A particle in a polyiamond of 27 triangles

·· ·· ▲A ▼B ▲C ▼D ·· ·· ··
·· ▲E ▼F ▲G ▼H ▲I ▼J ·· ··
▲K ▼L ▲M ▼N ▲O ▼P ▲Q ▼R ▲S
▼T ▲U ▼V ▲W ▼X ▲Y ▼Z ▲a ··

These equilateral triangles of side 1 are joined along their common edges. Bound the lowest eigenvalue λ₁ of the continuum −∇² with hard walls. How much must be known about the higher levels?

Bounds are rounded outwards (lower ones down, upper ones up), and the tabulated levels μ are rounded down and Ritz values up. Gaps come from the printed bounds.

The area is 27√3/4, so Faber–Krahn gives λ₁ ≥ 1.554. Along the three lattice directions, chord lengths ℓ are at most (5, 4, 4) in N; (5, 4, 3) in L, M, O and P; (4, 4, 3) in F, G, H, V and X. Each chord costs at least π²/ℓ², |∇ψ|² is 2/3 of the three squared derivatives' sum, and no triangle, listed or not, has a smaller Σ1/ℓ² than the first, so λ₁ ≥ (2π²/3)(1/25 + 1/16 + 1/16) ≥ 1.085.

Crouzeix–Raviart functions are linear on each triangle and match only at edge midpoints. Their lowest level μ obeys μu = 16u − 4s, where s sums u over the other edges of an edge's two triangles. By Collatz–Wielandt, the largest s/u for any positive u on the 32 inner edges bounds μ from below:

edge | u | s | s/u ≤
AB | 19 | 38 + 29 = 67 | 3.527
AF | 38 | 19 + 42 + 73 = 134 | 3.527
BC | 29 | 19 + 25 + 59 = 103 | 3.552
CD | 25 | 29 + 59 = 88 | 3.520
CH | 59 | 29 + 25 + 84 + 73 = 211 | 3.577
EF | 42 | 38 + 38 + 73 = 149 | 3.548
EL | 38 | 42 + 32 + 62 = 136 | 3.579
FG | 73 | 38 + 42 + 84 + 96 = 260 | 3.562
GH | 84 | 59 + 73 + 96 + 73 = 301 | 3.584
GN | 96 | 73 + 84 + 89 + 98 = 344 | 3.584
HI | 73 | 59 + 84 + 42 + 76 = 261 | 3.576
IJ | 42 | 73 + 76 = 149 | 3.548
IP | 76 | 73 + 42 + 89 + 68 = 272 | 3.579
KL | 32 | 38 + 13 + 62 = 113 | 3.532
KT | 13 | 32 + 13 = 45 | 3.462
LM | 62 | 38 + 32 + 89 + 62 = 221 | 3.565
MN | 89 | 96 + 62 + 62 + 98 = 318 | 3.574
MV | 62 | 62 + 89 + 32 + 39 = 222 | 3.581
NO | 98 | 96 + 89 + 89 + 77 = 351 | 3.582
OP | 89 | 76 + 98 + 77 + 68 = 319 | 3.585
OX | 77 | 98 + 89 + 45 + 43 = 275 | 3.572
PQ | 68 | 76 + 89 + 34 + 43 = 242 | 3.559
QR | 34 | 68 + 43 + 10 = 121 | 3.559
QZ | 43 | 68 + 34 + 30 + 21 = 153 | 3.559
RS | 10 | 34 | 3.400
TU | 13 | 13 + 32 = 45 | 3.462
UV | 32 | 62 + 13 + 39 = 114 | 3.563
VW | 39 | 62 + 32 + 45 = 139 | 3.565
WX | 45 | 77 + 39 + 43 = 159 | 3.534
XY | 43 | 77 + 45 + 30 = 152 | 3.535
YZ | 30 | 43 + 43 + 21 = 107 | 3.567
Za | 21 | 43 + 30 = 73 | 3.477

So μ ≥ 16 − 4×319/89 = 148/89, from OP. Liu's bound 1/λ₁ ≤ 1/μ + (0.1893h)² allows for what such functions miss on triangles of side h. With h = 1 it gives λ₁ ≥ 1.569. From above, take a continuous piecewise linear ψ with these values on the lattice with h = 1/2, where dots lie on the wall:

             ·   ·   ·   ·   ·
           ·   4   5   3   ·
         ·   7  11   9   ·   ·   ·
       ·   9  15  16  11   4   ·
     ·   9  17  20  18  11   ·   ·   ·
   ·   7  14  19  20  16   9   3   1   ·
 ·   4  10  15  17  15  11   6   ·   ·   ·
   ·   4   7   9   9   8   5   2   ·
     ·   ·   ·   ·   ·   ·   ·   ·   ·

With Σψ² = 4900 and Σψψ′ = 12879 over neighbouring pairs, λ₁ ≤ 32(14700 − 12879)/(14700 + 12879) ≤ 2.113. On finer meshes, the same two methods give:

h | edges | μ | lower | upper | gap/upper | time
1/2 | 145 | 1.875 | 1.844 | 2.104 | 12% | 10 ms
1/4 | 614 | 1.9325 | 1.924 | 2.017 | 4.6% | 30 ms
1/8 | 2524 | 1.9544 | 1.952 | 1.988 | 1.8% | 70 ms
1/16 | 10232 | 1.963 | 1.962 | 1.977 | 0.76% | 0.6 s (also bounding λ₂ to λ₅)

The finest mesh also proves λ₂ ≥ ρ = 4.55. For a normalized trial state u of energy Λ < ρ and a field σ with div σ = −Λu, let η² = ∫|σ − ∇u|². Lehmann–Goerisch gives 1/λ₁ ≤ 1/Λ + ρη²/(Λ²(ρ − Λ)).

degree | triangles | η² | lower | upper Λ | gap/upper | time
2 | 108 | 0.0243 | 1.944 | 1.987 | 2.2% | 10 ms
4 | 108 | 0.0065 | 1.962 | 1.974 | 0.61% | 30 ms
2 | 184, graded | 0.00344 | 1.9665 | 1.9726 | 0.31% | 20 ms
4 | 260, graded | 3.02×10⁻⁵ | 1.969548 | 1.969602 | 0.0027% | 60 ms

Keep degree 4 without grading, whose lowest Ritz values are 1.9736, 4.584, 4.762 and 8.138. With n states, ρ must bound level n + 1 and exceed the n-th of these.

n | source of ρ | ρ | λ₁ ≥ | gap/1.9736
1 | two equal discs (Krahn–Szegő) | 3.10 | 1.955 | 0.94%
1 | h = 1/2 | 4.12 | 1.961 | 0.64%
1 | h = 1/4 | 4.42 | 1.961 | 0.64%
1 | h = 1/16 | 4.55 | 1.962 | 0.59%
2 | h = 1/16 | 4.74 | 1.961 | 0.64%
4 | h = 1/16 | 8.57 | 1.9651 | 0.43%